Casimir bounds for a Heisenberg magnet on an infinite decorated chain of four sites per cell

Site i has spin sᵢ and spin vector Sᵢ (ħ = 1). H is the sum of h over all shifts of the site numbers by multiples of 4. Enclose the ground-state energy per cell, e₀, for
  (a) h = 2S₁·S₂ + 4S₂·S₃ + S₃·S₄ + 4S₃·S₅ + 4S₃·S₆ + 4S₄·S₇, with all spins 1/2
  (b) h = 3S₁·S₂ + 2S₂·S₃ + 2S₃·S₄ + 2S₃·S₅ + 2S₃·S₆ + 2S₄·S₇, with spin 1/2 on sites 1, 2 and 4; 5/2 on site 3
  (c) h = S₁·S₂ + S₂·S₃ + S₃·S₄ + 2S₃·S₅ + S₃·S₆ + 2S₄·S₇, with all spins 3/2

Bounds are rounded outwards (lower ones down, upper ones up). Percentages come from the rounded numbers as printed.

(a) Giving each term its own lowest eigenvalue, e₀ ≥ −57/4. Larger blocks can do better, and the addition of angular momenta solves some of them. Translates of a term count as the same term.

If the spins of two groups of sites add up to p ≥ q, the scalar product of their spin vectors is at least −q(p + 1). Allowing stars (a site with some of its neighbours), write h as the sum of the left sides in
  2S₁·S₂ ≥ −2·(1/2)·(3/2) = −3/2
  3S₇·(S₄ + S₆ + S₉ + S₁₀) ≥ −3·(1/2)·3 = −9/2
  S₇·(S₄ + S₆ + S₈ + S₉ + S₁₀) ≥ −(1/2)·(7/2) = −7/4
The shared terms add up: 3 + 1 = 4 for S₄·S₇, S₂·S₃, S₃·S₅, S₃·S₆. So e₀ ≥ −31/4 = −7.75.

Over all pairs of a group with total spin S, Σ Sᵢ·Sⱼ = [S(S+1) − Σ sᵢ(sᵢ+1)]/2. Allowing fully connected groups, write h as the sum of the left sides in
  2S₇·(S₄ + S₆) ≥ −2·(1/2)·2 = −2
  S₇·(S₄ + S₆ + S₉ + S₁₀) ≥ −(1/2)·3 = −3/2
  S₇·(S₄ + S₆ + S₈ + S₉ + S₁₀) ≥ −7/4
  2[S₃·S₅ + S₃·S₆ + S₅·S₆] ≥ 2(3/4 − 3·(3/4))/2 = −3/2
Here 2 + 1 + 1 = 4 for S₄·S₇, S₂·S₃; 1 + 1 + 2 = 4 for S₃·S₅, S₃·S₆. So e₀ ≥ −27/4 = −6.75. Allowing bipartite blocks (two groups with every bond between them) gains nothing.

For an upper bound, take the state, repeated every four sites, with
  S₇ and S₄ + S₆ + S₉ (spin 3/2) coupled to spin 1 up, with scalar product −5/4 and ⟨S₄ᶻ⟩ = ⟨S₆ᶻ⟩ = ⟨S₉ᶻ⟩ = 5/12, ⟨S₇ᶻ⟩ = −1/4
In a group of sites at its largest spin p, Sᵢ acts as sᵢ/p times the group's spin, and an inner bond gives sᵢsⱼ. The moments follow from a rule: if spins p and q are coupled to total spin S with Sᶻ = S, the first has the mean z component [S(S+1) + p(p+1) − q(q+1)]/(2S + 2). A bond between separate factors of the state gives ⟨Sᵢᶻ⟩⟨Sⱼᶻ⟩. This gives ⟨h⟩ = 2·(5/12)·(5/12) + 4·(−5/12) + (−1/4)·(5/12) + 4·(−5/12) + 4·(−1/4)·(5/12) + 4·(−5/12) = −745/144 ≤ −5.1736.

Hence −6.75 ≤ e₀ ≤ −5.1736, a gap of 30% of the trial energy's depth below the spectrum's mean (at 0). A ring of 12 sites gives −5.590 (uncertified).

(b) Term by term, e₀ ≥ −79/4.

Allowing stars, write h as the sum of the left sides in
  S₅·S₃ ≥ −7/4
  S₅·(S₃ + S₆) ≥ −(1/2)·4 = −2
  2S₆·(S₃ + S₅ + S₇) ≥ −2·(1/2)·(13/2) = −13/2
  2S₄·(S₃ + S₇) ≥ −2·(1/2)·6 = −6
Here 1 + 1 = 2 for S₃·S₅; 1 + 2 = 3 for S₁·S₂. So e₀ ≥ −65/4 = −16.25. Allowing fully connected groups gains nothing. Allowing bipartite blocks gains nothing.

For an upper bound, take the state, repeated every eight sites, with
  S₇ + S₁₁ (spin 5) and S₈ + S₉ + S₁₀ (spin 3/2) coupled to spin 7/2 down, with scalar product −9 and ⟨S₇ᶻ⟩ = ⟨S₁₁ᶻ⟩ = −7/3, ⟨S₈ᶻ⟩ = ⟨S₉ᶻ⟩ = ⟨S₁₀ᶻ⟩ = 7/18
  S₄ᶻ = S₅ᶻ = S₆ᶻ = 1/2
Two cells give e₀ ≤ [3·(1/4) + 2·(−3/2) + 2·(−7/3)·(1/2) + 2·(−7/3)·(1/2) + 2·(−7/3)·(1/2) + 2·(1/2)·(−7/3) + 3·(1/4) + 2·(1/2)·(−7/3) + 2·(−3/2) + 2·(−3/2) + 2·(−3/2) + 2·(−3/2)]/2 = −151/12 ≤ −12.5833.

Hence −16.25 ≤ e₀ ≤ −12.5833, a gap of 29% of the trial energy's depth below the spectrum's mean (at 0). A ring of 8 sites gives −14.611.

(c) Term by term, e₀ ≥ −30.

Allowing stars, write h as the sum of the left sides in
  S₁·S₂ ≥ −(3/2)·(5/2) = −15/4
  S₇·(S₄ + S₉) ≥ −(3/2)·4 = −6
  S₇·(S₄ + S₆ + S₈ + S₉ + S₁₀) ≥ −(3/2)·(17/2) = −51/4
Here 1 + 1 = 2 for S₄·S₇, S₃·S₅. So e₀ ≥ −45/2 = −22.5.

Allowing fully connected groups, write h as the sum of the left sides in
  S₇·S₄ ≥ −15/4
  S₇·(S₄ + S₆ + S₈ + S₉) ≥ −(3/2)·7 = −21/2
  S₃·S₅ + S₃·S₆ + S₅·S₆ ≥ (3/4 − 3·(15/4))/2 = −21/4
Here 1 + 1 = 2 for S₄·S₇, S₃·S₅. So e₀ ≥ −39/2 = −19.5. Allowing bipartite blocks gains nothing.

For an upper bound, take the state, repeated every four sites, with
  S₄ + S₆ + S₉ (spin 9/2) and S₇ coupled to spin 3 up, with scalar product −33/4 and ⟨S₄ᶻ⟩ = ⟨S₆ᶻ⟩ = ⟨S₉ᶻ⟩ = 11/8, ⟨S₇ᶻ⟩ = −9/8
This gives ⟨h⟩ = (11/8)·(11/8) − 11/4 + (−9/8)·(11/8) + 2·(−11/4) + (−9/8)·(11/8) + 2·(−11/4) = −957/64 ≤ −14.9531.

Hence −19.5 ≤ e₀ ≤ −14.9531, a gap of 30% of the trial energy's depth below the spectrum's mean (at 0).